H₆⁵⁺ as a chain of three pairs, lowest π state: a lower bound from the local energy, built term by term

An electron moves around these fixed nuclei, with positions (x, y, z) in bohr:
  1: charge 1 at (0, 0, −17.4)
  2: charge 1 at (0, 0, −11.4)
  3: charge 1 at (0, 0, −3)
  4: charge 1 at (0, 0, 3)
  5: charge 1 at (0, 0, 11.4)
  6: charge 1 at (0, 0, 17.4)
E is the lowest level that is odd in x. In atomic units, without the constant repulsion between the nuclei, H = −∇²/2 + V, where V is the sum over the nuclei of −(charge)/(distance from the nucleus). The lowest such state is χ = x times a positive function, as it has no nodes beyond those that its symmetry forces. Since ∇²χ = 0, ∇²(χf) = χΔf, where Δf = ∇²f + 2∇χ·∇f/χ.
A variational calculation with many Gaussians gives E ≈ −0.5881 (computed). The task is to prove a lower bound without a basis set.

Terms that are alike share a coefficient, and are written as sums:
  Σ is over all the nuclei
  Σ_A is over nuclei 1 and 6
  Σ_B is over nuclei 2 and 5
  Σ_C is over nuclei 3 and 4
  Σ_K is over the pairs (1, 2) and (6, 5), 6.0 apart
  Σ_L is over the pair (3, 4), 6.0 apart
  Σ_M is over the pairs (2, 3) and (5, 4), 8.4 apart
Inside a sum, a is the electron's distance from the first nucleus and b from the second. So |∇a| = 1 and Δa = 4/a, and c = ∇a·∇b is the cosine of the angle between the directions to the two nuclei. Also r² = x² + y² + z².

The local energy of φ = χ exp(−S) is
  W = Hφ/φ = V + ΔS/2 − |∇S|²/2.
For any state ψ of this symmetry, integration by parts gives ⟨ψ|H − W|ψ⟩ = ∫|∇ψ − ψ∇φ/φ|²/2 ≥ 0, so E ≥ inf W (Barta's inequality). Here S must be finite inside the region. It may have cusps, but no kink across a surface, which would add a delta function to W. W is concave in the coefficients of S, so optimizing them is a convex problem with one constraint for each configuration, and only a few constraints are active. Adding a multiple of f to S changes W at the rate Δf/2 − ∇S·∇f. It can raise the best bound by at most its coefficient times the sum of these rates, weighted by the active constraints' Lagrange multipliers. Limits are for ε → 0⁺. Where W diverges, the constraint is that its leading coefficient is not negative, and the rates are those of that coefficient. The rates use the printed coefficients. Multipliers and optimized values are only computed. The multipliers add up to 1, apart from those where W diverges, and negligible ones are left out. “Proved” means that W ≥ the bound was verified for all configurations by interval arithmetic on boxes, with 1/r as a coordinate far away, and with each pole bounded through its coefficient. Proved bounds are rounded down, and the gaps and their percentages come from the bounds and E as printed.

Start with S = α Σ_A(a) + β Σ_B(a) + γ Σ_C(a), a product of orbitals on all the nuclei. W's poles at the nuclei must not be negative, so α ≥ 1/2, β ≥ 1/2 and γ ≥ 1/2. But far away all the ∇a are parallel, so |∇S|² tends to at least 9, and the best bound is only −9/2. S needs each cusp only near its own nucleus.

Each new term comes from a scan of simple ones, with additive constants sized from the variational calculation. Every candidate in turn is added, with all the coefficients roughly optimized, and one is picked by how close its bound comes to the computed E, with a penalty for a long formula. The other candidates shown are sampled afterwards, favouring those that gain, but leaving out any that beat it or nearly tie. Pairs of the candidates shown are tried too, though some may be skipped. A pair is kept only if it looks clearly better than those tried that include the term picked and have no tiny coefficient. The search also tries dropping a term that it added earlier, or changing any additive constant in it. These tries are reported only when they are adopted.

Round 1. About 180 candidates are tried for a term δf, including these:
  f = ln(Σ_A(exp(−0.25a)) + Σ_B(exp(−0.25a)) + 2 Σ_C(exp(−0.25a))).
  f = Σ_A(1/(10 + a²)), Δf = Σ_A(8a²/(10 + a²)³ − 10/(10 + a²)²).
  f = Σ_M((a − b)²/(a + b)²), Δf = Σ_M(8(a − b)/(a(a + b)²) − 8(a − b)/(b(a + b)²) + 4(1 − c)/(a + b)² − 8(a − b)²/(a(a + b)³) − 8(a − b)²/(b(a + b)³) + 12(1 + c)(a − b)²/(a + b)⁴).
  f = 1/(30 + r²), Δf = 8r²/(30 + r²)³ − 10/(30 + r²)².
  f = Σ_M((a − b)²), Δf = Σ_M(20 − 8a/b − 8b/a − 4c).
  f = Σ_A(1/(3 + a²)), Δf = Σ_A(8a²/(3 + a²)³ − 10/(3 + a²)²).
With all the coefficients optimized again:
  f | best δ | bound
  ln(Σ_A(exp(−0.25a)) + Σ_B(exp(−0.25a)) + 2 Σ_C(exp(−0.25a))) | −2.7 | −0.597
  Σ_A(1/(10 + a²)) | no gain (meaning under about 1% of what is left to gain)
  Σ_M((a − b)²/(a + b)²) | −1.5 | −0.750
  1/(30 + r²) | no gain
  Σ_M((a − b)²) | −0.029 | −0.941
  Σ_A(1/(3 + a²)) | no gain
Keep ln(Σ_A(exp(−0.25a)) + Σ_B(exp(−0.25a)) + 2 Σ_C(exp(−0.25a))), so that S = α Σ_A(a) + β Σ_B(a) + γ Σ_C(a) + δ ln(Σ_A(exp(−0.25a)) + Σ_B(exp(−0.25a)) + 2 Σ_C(exp(−0.25a))).
With δ = −2.7, γ = 0.007, β = 0.08 and α = 0.03, E ≥ −0.5975 is proved, which leaves a gap of 0.0094 to the computed E.

Round 2. About 180 candidates are tried for a term ηf, including these:
  f = ln(Σ_A(exp(−0.5a)) + Σ_B(exp(−0.5a)) + 1.5 Σ_C(exp(−0.5a))).
  f = ln(2 Σ_A(exp(−0.25a)) + Σ_B(exp(−0.25a)) + Σ_C(exp(−0.25a))).
  f = ln(Σ_A(exp(−0.5a)) + Σ_B(exp(−0.5a)) + 2 Σ_C(exp(−0.5a))).
  f = Σ_C(a²/(10 + a)), Δf = Σ_C(10/(10 + a) − 8a/(10 + a)² + 2a²/(10 + a)³).
With all the coefficients optimized again:
  f | best η | bound
  ln(Σ_A(exp(−0.5a)) + Σ_B(exp(−0.5a)) + 1.5 Σ_C(exp(−0.5a))) | −0.22 | −0.5956
  ln(2 Σ_A(exp(−0.25a)) + Σ_B(exp(−0.25a)) + Σ_C(exp(−0.25a))) | 2.2 | −0.5928
  ln(Σ_A(exp(−0.5a)) + Σ_B(exp(−0.5a)) + 2 Σ_C(exp(−0.5a))) | −0.22 | −0.5955
  Σ_C(a²/(10 + a)) | 0.22 | −0.5924
Keep Σ_C(a²/(10 + a)), so that S = α Σ_A(a) + β Σ_B(a) + γ Σ_C(a) + δ ln(Σ_A(exp(−0.25a)) + Σ_B(exp(−0.25a)) + 2 Σ_C(exp(−0.25a))) + η Σ_C(a²/(10 + a)).
With η = 0.22, δ = −3.4, γ = −0.146, β = −0.05 and α = 0.032, E ≥ −0.5927 is proved, which leaves a gap of 0.0046.
At the optimum, the active constraints are:
  (1) (3.6, 0, 3.3), 3.6 from nucleus 4: multiplier 0.897
  (2) (0, 0, 1.2), 1.8 from nucleus 4: multiplier 0.1
  (3) (0.9, 0, 11.3), 0.91 from nucleus 5: multiplier 0.003
  (4) (ε, 0, 3), on nucleus 4: εW → 2γ − 0.38δ − 1 (to three digits), multiplier 0.023

Round 3. About 170 candidates are tried for a term ζf, including these:
  f = Σ_M(1/(a + b)), Δf = Σ_M(−4/(a(a + b)²) − 4/(b(a + b)²) + 4(1 + c)/(a + b)³).
  f = Σ_L(ln(a + b)), Δf = Σ_L(4/(a(a + b)) + 4/(b(a + b)) − 2(1 + c)/(a + b)²).
  f = Σ_M(ln(10 + ab)), Δf = Σ_M(4a/(b(10 + ab)) + 4b/(a(10 + ab)) + 2c/(10 + ab) − a²/(10 + ab)² − b²/(10 + ab)² − 2abc/(10 + ab)²).
  f = ln(Σ_A(exp(−0.5a)) + Σ_B(exp(−0.5a)) + 2 Σ_C(exp(−0.5a))).
  f = Σ_M(1/(30 + ab)), Δf = Σ_M(−4a/(b(30 + ab)²) − 4b/(a(30 + ab)²) − 2c/(30 + ab)² + 2a²/(30 + ab)³ + 2b²/(30 + ab)³ + 4abc/(30 + ab)³).
  f = Σ_B(ln(10 + a²)), Δf = Σ_B(10/(10 + a²) − 4a²/(10 + a²)²).
One more from the sample is left out, because its weighted sum of rates is unreliable.
With all the coefficients optimized again:
  f | rates at (1), (2), (3), (4) | weighted sum | best ζ | bound
  Σ_M(1/(a + b)) | 0.0020, −0.0068, −0.020, −0.028 | 0.00041 | 1.5 | −0.5919
  Σ_L(ln(a + b)) | −0.034, 0.26, 0.0085, 0.33 | 0.0031 | 0.13 | −0.5922
  Σ_M(ln(10 + ab)) | −0.067, 0.41, 0.71, 1.7 | 0.022 | 0.12 | −0.5916
  ln(Σ_A(exp(−0.5a)) + Σ_B(exp(−0.5a)) + 2 Σ_C(exp(−0.5a))) | 0.055, −0.34, −0.75, −0.95 | −0.0088 | −0.18 | −0.5917
  Σ_M(1/(30 + ab)) | 0.00074, −0.0042, −0.0089, −0.019 | −0.00022 | −11 | −0.5914
  Σ_B(ln(10 + a²)) | −0.0089, 0.040, 0.37, 0 | −0.0029 | −0.26 | −0.5917
Keep Σ_M(1/(30 + ab)), so that S = α Σ_A(a) + β Σ_B(a) + γ Σ_C(a) + δ ln(Σ_A(exp(−0.25a)) + Σ_B(exp(−0.25a)) + 2 Σ_C(exp(−0.25a))) + η Σ_C(a²/(10 + a)) + ζ Σ_M(1/(30 + ab)).
With ζ = −10, η = 0.31, δ = −3.25, γ = −0.197, β = −0.03 and α = 0.009, E ≥ −0.5915 is proved, which leaves a gap of 0.0034.

Round 4. About 160 candidates are tried for a term κf, including these:
  f = Σ_A(ln(3 + a²)), Δf = Σ_A(10/(3 + a²) − 4a²/(3 + a²)²).
  f = Σ_K((a − b)²/(a + b)²), Δf = Σ_K(8(a − b)/(a(a + b)²) − 8(a − b)/(b(a + b)²) + 4(1 − c)/(a + b)² − 8(a − b)²/(a(a + b)³) − 8(a − b)²/(b(a + b)³) + 12(1 + c)(a − b)²/(a + b)⁴).
  f = z²/(30 + r²), Δf = 2/(30 + r²) − 18z²/(30 + r²)² + 8r²z²/(30 + r²)³.
  f = ln(Σ(1/(10 + a))), for which, with m for the sum, ∇m = Σ((−1/(10 + a)²)∇a), Δm = Σ(2/(10 + a)³ − 4/(a(10 + a)²)) and Δf = Δm/m − |∇m|²/m².
  f = z²/(3 + r²), Δf = 2/(3 + r²) − 18z²/(3 + r²)² + 8r²z²/(3 + r²)³.
  f = Σ_M(ln(3 + (a − b)²)), Δf = Σ_M(8(a − b)/(a(3 + (a − b)²)) − 8(a − b)/(b(3 + (a − b)²)) + 4(1 − c)/(3 + (a − b)²) + 8(a − b)²(c − 1)/(3 + (a − b)²)²).
With all the coefficients optimized again:
  f | best κ | bound
  Σ_A(ln(3 + a²)) | −0.12 | −0.5913
  Σ_K((a − b)²/(a + b)²) | 0.16 | −0.5913
  z²/(30 + r²) | −0.10 | −0.5909
  ln(Σ(1/(10 + a))) | 1.7 | −0.5912
  z²/(3 + r²) | −0.0016 | −0.5913
  Σ_M(ln(3 + (a − b)²)) | −0.027 | −0.5910
Keep z²/(30 + r²), so that S = α Σ_A(a) + β Σ_B(a) + γ Σ_C(a) + δ ln(Σ_A(exp(−0.25a)) + Σ_B(exp(−0.25a)) + 2 Σ_C(exp(−0.25a))) + η Σ_C(a²/(10 + a)) + ζ Σ_M(1/(30 + ab)) + κz²/(30 + r²).
With κ = −0.1, ζ = −12, η = 0.33, δ = −3.18, γ = −0.198, β = −0.058 and α = 0.031, E ≥ −0.591 is proved, which leaves a gap of 0.0029.
At the optimum, the active constraints are:
  (1) (4, 0, 3.3), 4.0 from nucleus 4: multiplier 0.695
  (2) (1.4, 0, 1.3), 2.2 from nucleus 4: multiplier 0.23
  (3) (1.9, 0, 11.9), 2.0 from nucleus 5: multiplier 0.04
  (4) (0, 0, 4.1), 1.1 from nucleus 4: multiplier 0.03
  (5) (0, 0, 24), 6.6 from nucleus 6: multiplier 0.005

Round 5. About 160 candidates are tried for a term νf, including these:
  f = Σ_A(ln(10 + a²)), Δf = Σ_A(10/(10 + a²) − 4a²/(10 + a²)²).
  f = Σ_M(ln(10 + (a − b)²)), Δf = Σ_M(8(a − b)/(a(10 + (a − b)²)) − 8(a − b)/(b(10 + (a − b)²)) + 4(1 − c)/(10 + (a − b)²) + 8(a − b)²(c − 1)/(10 + (a − b)²)²).
  f = 1/Σ(a), for which, with m for the sum, ∇m = Σ((1)∇a), Δm = Σ(4/a) and Δf = 2|∇m|²/m³ − Δm/m².
  f = Σ_M(ln(30 + (a − b)²)), Δf = Σ_M(8(a − b)/(a(30 + (a − b)²)) − 8(a − b)/(b(30 + (a − b)²)) + 4(1 − c)/(30 + (a − b)²) + 8(a − b)²(c − 1)/(30 + (a − b)²)²).
  f = Σ_K(1/(a + b)), Δf = Σ_K(−4/(a(a + b)²) − 4/(b(a + b)²) + 4(1 + c)/(a + b)³).
  f = Σ_K(ln(10 + (a − b)²)), Δf = Σ_K(8(a − b)/(a(10 + (a − b)²)) − 8(a − b)/(b(10 + (a − b)²)) + 4(1 − c)/(10 + (a − b)²) + 8(a − b)²(c − 1)/(10 + (a − b)²)²).
One more from the sample is left out, because its weighted sum of rates is unreliable.
With all the coefficients optimized again:
  f | rates at (1), (2), (3), (4), (5) | weighted sum | best ν | bound
  Σ_A(ln(10 + a²)) | −0.0073, 0.012, 0.071, 0.053, −0.22 | 0.0010 | no gain
  Σ_M(ln(10 + (a − b)²)) | 0.050, −0.17, −0.14, −0.18, −0.017 | −0.015 | −0.075 | −0.59021
  1/Σ(a) | 0.00012, −0.00035, −0.000011, −0.00035, 0.00025 | −0.0000068 | no gain
  Σ_M(ln(30 + (a − b)²)) | 0.044, −0.13, −0.10, −0.10, −0.014 | −0.0064 | −0.14 | −0.59057
  Σ_K(1/(a + b)) | 0.00029, −0.00011, −0.0086, −0.0025, 0.0048 | −0.00022 | −2.0 | −0.59075
  Σ_K(ln(10 + (a − b)²)) | 0.0096, −0.024, −0.043, −0.042, −0.040 | −0.0020 | −0.25 | −0.59068
Keep Σ_M(ln(10 + (a − b)²)), so that S = α Σ_A(a) + β Σ_B(a) + γ Σ_C(a) + δ ln(Σ_A(exp(−0.25a)) + Σ_B(exp(−0.25a)) + 2 Σ_C(exp(−0.25a))) + η Σ_C(a²/(10 + a)) + ζ Σ_M(1/(30 + ab)) + κz²/(30 + r²) + ν Σ_M(ln(10 + (a − b)²)).
With ν = −0.07, κ = −0.22, ζ = −12, η = 0.32, δ = −3.02, γ = −0.185, β = −0.06 and α = 0.037, E ≥ −0.5903 is proved, which leaves a gap of 0.0022.

So far, S = 0.037 Σ_A(a) − 0.06 Σ_B(a) − 0.185 Σ_C(a) − 3.02 ln(Σ_A(exp(−0.25a)) + Σ_B(exp(−0.25a)) + 2 Σ_C(exp(−0.25a))) + 0.32 Σ_C(a²/(10 + a)) − 12 Σ_M(1/(30 + ab)) − 0.22z²/(30 + r²) − 0.07 Σ_M(ln(10 + (a − b)²))
gives E ≥ −0.5903. The gap is 0.37% of the binding energy, −E.

The search went further. Those steps are left out, as each gained little or was not proved, but they did lead to a better bound. The best one proved is E ≥ −0.59, which leaves a gap of 0.0019, and comes from
  S = 0.0405 Σ_A(a) + 0.022 Σ_B(a) − 0.1525 Σ_C(a) − 2.98 ln(Σ_A(exp(−0.25a)) + Σ_B(exp(−0.25a)) + 2 Σ_C(exp(−0.25a))) + 0.25 Σ_C(a²/(10 + a)) − 9 Σ_M(1/(30 + ab)) − 0.23z²/(30 + r²) − 0.064 Σ_M(ln(10 + (a − b)²)) − 0.4 Σ_K(ln(30 + ab)).